Temple and Schur bounds for Fe₄ as a sulfide-bridged cubane

Sites 1, 2 are Fe³⁺ (s = 5/2); sites 3, 4 are Fe²⁺ (s = 2). H = Σ J Sᵢ·Sⱼ over 6 bonds (model values, cm⁻¹):
J = 400 on 1–2
J = 100 on 1–3, 2–3, 2–4
J = 90 on 1–4
J = 50 on 3–4
Bound E(S), the lowest energy of total spin S, and find the ground state's spin.

Bounds are rounded outwards (lower ones down, upper ones up), and the squared elements w and the terms of Schur's sum are rounded up. Errors and differences come from the printed numbers.

With S(…) summing spins, H is H₀ = 400 S₁·S₂ + 50 S₃·S₄ + 100 S(1,2)·S(3,4) plus V = −10 S₁·S₄. If S(1,2) and S(3,4) have spins a and b, H₀ has Kambe's levels ε = 150 a(a+1) − 25 b(b+1) + 50 S(S+1) − 3800. Also −10 S₁·S₄ ≥ −10×(5/2)×2 = −50.

By Weyl, a sector's nth level is at least its nth ε − 50; ρ is this bound for n = 2. Its first Kambe state has ⟨H⟩ = η ≥ E, where each bond of V adds J × projection factors × the dot product of the groups it joins. V's squared elements w to other states follow from 6j symbols, and only nonzero ones are listed. Temple gives E ≥ η − Σw/(ρ − η) if η < ρ. The Schur complement gives E ≥ L if L < ρ and Σ w/(ε − 50 − L) ≤ η − L.

S = 0, 5 multiplets: (a, b) = (0, 0) at ε = −3800, (1, 1) at −3550, (2, 2) at −3050, (3, 3) at −2300, …
  η = −3800 + 0 = −3800, and ρ = −3600.
  To (1, 1) at −3550: w = 10²×35/2 = 1750
  Temple: E ≥ −3800 − 1750/200 ≥ −3808.75.
  Schur: L = −3808.4 works, as 1750/208.4 ≤ 8.398 ≤ 8.4.

S = 1, 13 multiplets: (a, b) = (0, 1) at ε = −3750, (1, 2) at −3550, (1, 1) at −3450, (1, 0) at −3400, …
  η = −3750 + 0 = −3750, and ρ = −3600.
  To (1, 2) at −3550: w = 10²×245/24 < 1021
  To (1, 1) at −3450: w = 10²×35/24 < 145.9
  To (1, 0) at −3400: w = 10²×35/6 < 583.4
  Temple: E ≥ −3750 − 1750.3/150 ≥ −3761.67.
  Schur: L = −3758.88 works, as 1021/158.88 + 145.9/258.88 + 583.4/308.88 ≤ 6.427 + 0.564 + 1.889 = 8.88 ≤ 8.88.

Diagonalization certifies −3806.7238 ≤ E(0) ≤ −3806.7237. Errors from that upper end, relative to η − E ≈ −3800 + 3806.7237 = 6.7237, with Schur and Ritz keeping the lowest Kambe states exactly:
  Weyl: ≥ −3850 (644%)
  Temple: ≥ −3808.75 (30%)
  1 state: ≥ −3808.4 (25%), ≤ −3800 (100%)
  2 states: ≥ −3806.7271 (0.051%), ≤ −3806.687 (0.55%)
  3 states: ≥ −3806.7238 (<0.01%), ≤ −3806.7237 (<0.01%)

For other spins Weyl gives E(2) ≥ −3700 from (0, 2), E(3) ≥ −3550 from (0, 3), E(4) ≥ −3350 from (0, 4), and no less for the rest. So S = 0 is lowest, by between −3758.88 + 3806.7237 = 47.8437 and −3750 + 3806.7238 = 56.7238 cm⁻¹.